A lower bound worked in full for HSOH⁺ with S–O at 1.9 Å, (3e, 3o)

The model geometry is planar Cs, with these bond lengths in Å: S–O 1.58; O–H1 0.98; S–H2 1.37. Angles: H1–O–S 113°, H2–S–O 95°. Dihedral: H1–O–S–H2 180°. From there S–O is set to 1.9 Å, the pieces moving rigidly. H is the Coulomb Hamiltonian of 3 electrons in the 3 natural orbitals of a ²A″ CASSCF/cc-pVDZ solution, with 11 inner orbitals (9 a′, 2 a″) kept full.

Orbitals (Cs labels; main atomic weights):
1 (a′): σ(S–O); O 2p 54%, S 3p 44%
2 (a″): S 3pπ
3 (a′): σ*(S–O); S 3p 49%, O 2p 43%

With E_pq = Σ_σ a†_pσ a_qσ, and leaving out the constant energy of the nuclei and inner orbitals, H = Σ h_pq E_pq + ½ Σ (pq|rs)(E_pq E_rs − δ_qr E_ps). The integrals below, rounded to whole millihartrees (mEh), define this finite model, whose lower bounds say nothing about the continuum. Those not related to them by permutation symmetry are zero.
h₁₁ = −1678, h₂₂ = −1479, h₃₃ = −1361, h₁₃ = 6
(11|11) = 511, (22|22) = 490, (33|33) = 552, (11|22) = 361, (11|33) = 519, (22|33) = 384
(12|12) = 13, (13|13) = 183, (23|23) = 19
(11|13) = −82, (12|23) = 12, (13|22) = 82, (13|33) = −84

Enclose its lowest doublet energy E by a trial state and a certificate short enough to check.

Energy bounds are rounded outwards (lower ones down, upper ones up), and floors on eigenvalues and the certificate's constant are rounded down. Gaps come from the printed energies.

The determinant Φ with occupations |210⟩ has E₀ = 2h₁₁ + h₂₂ + (11|11) + 2(11|22) − (12|12) = −3615. These orthogonal functions have its spin:
E₃₁²Φ/2, with coupling to Φ (13|13) = 183, lies −2h₁₁ + 2h₃₃ − (11|11) + (33|33) − 2(11|22) + 2(22|33) + (12|12) − (23|23) = 715 above it
E₃₂E₂₁Φ, with squared norm 2 and coupling to Φ h₁₃ + (11|13) + (12|23) + (13|22) = 18
On Φ and these, H − E₀ has the lower triangle [0; 183, 715; 18, −20, 564]. The coefficients 1, −0.24, −0.03 give E ≤ −3615 − 47.5164/1.0594 ≤ −3659.85. Full CI, which is numerically exact, gives E ≤ −3660.429, so the correlation energy E₀ − E is 45.429 mEh.

On 3 electrons, H is a sum over pairs of K = (h + h′)/2 + v, where h and h′ act on the pair's two electrons and v is their repulsion. A doublet has on average 1.5 singlet and 1.5 triplet pairs. Each costs at least K's lowest eigenvalue for its spin (the D condition). The normalized pair 11 has 2×(−1678)/2 + 511 = −1167.0, and 12 has (−1678 − 1479)/2 + 361 ± 13. Here are K's blocks, as rounded lower triangles, each with a floor on its eigenvalues that was proved by exact elimination.
Singlet 11, 13, 22, 33: [−1167.0; −111.7, −817.5; 13.0, 17.0, −989.0; 183.0, −114.6, 19.0, −809.0] ≥ −1253.0
Singlet 12, 23: [−1204.5; 97.0, −1017.0] ≥ −1245.7
Triplet 12, 23: [−1230.5; −73.0, −1055.0] ≥ −1256.9
Triplet 13: −1183.5
So E ≥ −1.5×1253.0 − 1.5×1256.9 ≥ −3764.9, a gap of 230% of the correlation energy.

Holes give the Q condition. The full shell has the Fock elements F₁₁ = −1678 + 511 + 2×361 − 13 + 2×519 − 183 = 397, F₂₂ = −1479 + 490 + 2×361 − 13 + 2×384 − 19 = 469, F₃₃ = −1361 + 552 + 2×519 − 183 + 2×384 − 19 = 795 and F₁₃ = −8, and the energy tr(h + F) = −2857. Its 3 holes have −F for h and the same repulsion, and form 1.5 singlet and 1.5 triplet pairs.
Singlet 11, 13, 22, 33: [114.0; −110.3, 106.0; 13.0, 17.0, 21.0; 183.0, −113.1, 19.0, −243.0] ≥ −330.4
Singlet 12, 23: [−59.0; 98.0, −229.0] ≥ −273.8
Triplet 12, 23: [−85.0; −74.0, −267.0] ≥ −293.3
Triplet 13: −260.0
So E ≥ −2857 − 1.5×330.4 − 1.5×293.3 ≥ −3792.6, a gap of 291%.

Subtracting squares first does better. Let γ_pq = ⟨E_pq⟩ and Γ_pq,rs = Σ_στ ⟨a†_pσ a†_qτ a_sτ a_rσ⟩ = Γ_qp,sr = Γ_rs,pq in a real state, so that ⟨H⟩ = Σ h_pq γ_pq + ½ Σ (pr|qs) Γ_pq,rs. ‖B‖² is ⟨B†B⟩ summed over any spin components, P†_pq = a†_p↑a†_q↓ + a†_q↑a†_p↓ (one term if p = q), and σ_pq = a†_p σ a_q with Pauli's matrices.
s₁ = ‖P†₁₃ − 0.75P†₁₁ − 0.19P†₃₃‖² = 2.5986 − 1.5625γ₁₁ − 1.0361γ₃₃ + 1.88γ₁₃ + 0.28125Γ₁₁,₁₁ + Γ₁₃,₁₃ + Γ₁₃,₃₁ + 0.01805Γ₃₃,₃₃ − 1.5Γ₁₁,₁₃ + 0.1425Γ₁₁,₃₃ − 0.38Γ₁₃,₃₃
s₂ = ‖P†₂₂ + 0.07P†₁₁‖² = 1.0049 − 0.0049γ₁₁ − γ₂₂ + 0.00245Γ₁₁,₁₁ + 0.5Γ₂₂,₂₂ + 0.07Γ₁₁,₂₂
s₃ = ‖σ₁₃ − 0.24σ₃₁ + 0.19σ₃₃ − 0.09σ₂₂‖² = 0.1728γ₁₁ + 0.0243γ₂₂ + 3.1083γ₃₃ − 0.2736γ₁₃ − 2.1152Γ₁₃,₁₃ − 1.0576Γ₁₃,₃₁ − 0.0243Γ₂₂,₂₂ + 0.0342Γ₂₃,₂₃ + 0.0684Γ₂₃,₃₂ − 0.1083Γ₃₃,₃₃ + 1.44Γ₁₁,₃₃ + 0.2736Γ₁₂,₂₃ + 0.1368Γ₁₂,₃₂ − 0.8664Γ₁₃,₃₃

In ⟨H⟩ − 181s₁ − 125.6s₂ − 88s₃, these coefficients change:
constant: −2.5986×181 − 1.0049×125.6 ≥ −596.57
γ₁₁: −1678 + 1.5625×181 + 0.0049×125.6 − 0.1728×88 ≈ −1409.78
γ₂₂: −1479 + 125.6 − 0.0243×88 ≈ −1355.54
γ₃₃: −1361 + 1.0361×181 − 3.1083×88 ≈ −1447
γ₁₃: 12 − 1.88×181 + 0.2736×88 ≈ −304.2
Γ₁₁,₁₁: 255.5 − 0.28125×181 − 0.00245×125.6 ≈ 204.29
Γ₁₃,₁₃: 519 − 181 + 2.1152×88 ≈ 524.14
Γ₁₃,₃₁: 183 − 181 + 1.0576×88 ≈ 95.07
Γ₂₂,₂₂: 245 − 0.5×125.6 + 0.0243×88 ≈ 184.34
Γ₂₃,₂₃: 384 − 0.0342×88 ≈ 380.99
Γ₂₃,₃₂: 19 − 0.0684×88 ≈ 12.98
Γ₃₃,₃₃: 276 − 0.01805×181 + 0.1083×88 ≈ 282.26
Γ₁₁,₁₃: −164 + 1.5×181 = 107.5
Γ₁₁,₂₂: 13 − 0.07×125.6 ≈ 4.21
Γ₁₁,₃₃: 183 − 0.1425×181 − 1.44×88 ≈ 30.49
Γ₁₂,₂₃: 24 − 0.2736×88 ≈ −0.08
Γ₁₂,₃₂: 164 − 0.1368×88 ≈ 151.96
Γ₁₃,₃₃: −168 + 0.38×181 + 0.8664×88 ≈ −22.98
Sharing each, unrounded, among its equal moments gives new integrals, and a new K.
Singlet 11, 13, 22, 33: [−1001.21; −31.54, −809.18; 4.21, 16.97, −986.86; 30.49, −123.80, 19.00, −882.47] ≥ −1008.66
Singlet 12, 23: [−1008.66; −0.11, −1007.30] ≥ −1008.67
Triplet 12, 23: [−1034.66; 0.03, −1033.26] ≥ −1034.67
Triplet 13: at least −999.32
So E ≥ −596.57 − 1.5×1008.67 − 1.5×1034.67 = −3661.58, a gap of 2.5%, and with the short trial state −3661.58 ≤ E ≤ −3659.85.

What each square buys, with the weights optimized afresh each time:
square | E ≥ with those up to it | E ≥ with all but it
s₁ | −3697.7 | −3764.1
s₂ | −3687.0 | −3697.7
s₃ | −3661.6 | −3687.0

A semidefinite program over all squares of aa, a†a† and a†a (DQG) certifies −3661.083 (a gap of 1.4%, in 0.04 s). Adding T1 and T2′, the sums of two squares of cubic operators whose three-electron terms cancel, gives −3660.430 (exact but for rounding).